Entropy of a five-state model with exclusions on the square lattice

Each site of the infinite square lattice is in one of the states a, b, c, d, e. Nearest neighbours may not form the pairs bd, be, cc, ce, dd or ee, in either order. All allowed configurations have weight 1. Bound κ = lim Z^(1/N), where Z sums these weights on a rectangle of N sites with free boundaries. The entropy per site is ln κ.

Bounds are rounded outwards (lower ones down, upper ones up), and the gaps between them come from the printed numbers.

Let λₙ and μₙ be the growth factors of Z per row on an open strip and on a cylinder, with rows of n sites. Building Z column by column instead uses a matrix S that is symmetric, because the weights are mirror symmetric. Rayleigh's principle for S, with half of a strip as trial vector, gives κ^(n−m) ≥ λₙ/λₘ for odd m < n, and tr Sⁿ gives κⁿ ≤ μₙ for even n (Calkin–Wilf).

Each growth factor is the top eigenvalue of a transfer matrix T. Rows equivalent under spatial symmetry form one class. Entry (i, j) sums the weights of all rows of class j that can follow one of class i. Rows that are forbidden, or that nothing can follow, are left out.

Strip of 1, on a, b, c, d, e: T = [1 1 1 1 1; 1 1 1 0 0; 1 1 0 1 0; 1 0 1 0 1; 1 0 0 1 0] maps (19, 13, 13, 12, 9) to (66, 45, 44, 41, 31), so 44/13 ≤ λ₁ ≤ 66/19. Numerically, λ₁ ≈ 3.4440.
Strip of 2, on aa, ab, ac, ad, ae, bb, bc, cd, de: T = [1 2 2 2 2 1 2 2 2; 1 2 2 1 1 1 2 1 0; 1 2 1 2 1 1 1 1 1; 1 1 2 1 2 0 1 1 1; 1 1 1 2 1 0 0 1 1; 1 2 2 0 0 1 2 0 0; 1 2 1 1 0 1 1 1 0; 1 1 1 1 1 0 1 1 1; 1 0 1 1 1 0 0 1 1] maps (57, 43, 41, 37, 30, 33, 32, 30, 22) to (560, 419, 405, 363, 297, 322, 316, 292, 217), so 292/30 ≤ λ₂ ≤ 297/30. Numerically, λ₂ ≈ 9.8193. Closing it changes nothing, so μ₂ = λ₂.
Cylinder of 3, on aaa, aab, aac, aad, aae, abb, abc, acd, ade, bbb, bbc: T = [1 3 3 3 3 3 6 6 6 1 3; 1 3 3 2 2 3 6 4 2 1 3; 1 3 2 3 2 3 4 4 4 1 2; 1 2 3 2 3 1 4 4 4 0 1; 1 2 2 3 2 1 2 4 4 0 0; 1 3 3 1 1 3 6 2 0 1 3; 1 3 2 2 1 3 4 3 1 1 2; 1 2 2 2 2 1 3 3 3 0 1; 1 1 2 2 2 0 1 3 3 0 0; 1 3 3 0 0 3 6 0 0 1 3; 1 3 2 1 0 3 4 2 0 1 2] maps (55, 46, 43, 37, 31, 39, 36, 30, 22, 33, 31) to (1297, 1081, 1016, 865, 725, 909, 852, 703, 515, 781, 732), so 909/39 ≤ μ₃ ≤ 781/33. Numerically, μ₃ ≈ 23.510.

Each eigenvalue lies between a Rayleigh quotient and the largest ratio (Tv)ᵢ/vᵢ of a positive vector (Collatz–Wielandt), and what follows uses those enclosures unrounded, or the exact values. The table takes the best m, and gives the least gap so far in ln κ over the entropy, Δ ≈ 1.06 per site. The times at n = 3 and 5 include finding μₙ.
n | m | κ ≥ | κ ≤ | gap/Δ | time
2 | 1 | 2.8511 | 3.1336 | 8.9% | <0.01 s
3 | 1 | 2.8750 | – | 8.1% | 0.02 s
4 | 3 | 2.8974 | 2.9161 | 0.61% | 0.02 s
5 | 3 | 2.8978 | – | 0.59% | 0.08 s
6 | 5 | 2.8985 | 2.9013 | 0.091% | 0.6 s
7 | 5 | 2.8985 | – | 0.091% | 0.7 s
8 | 7 | 2.89865 | 2.89917 | 0.017% | 20 s

Parity matters here: μ₃^(1/3) = 2.865 is below κ.

Altogether 1.06424 ≤ ln κ ≤ 1.06443. With activities exp(∓0.05) for state a, μ₈ gives κ ≤ 2.83246 and κ ≤ 2.96897. By convexity, with κ ≥ 2.89865, its share ρ of the sites obeys 0.461 ≤ ρ ≤ 0.480.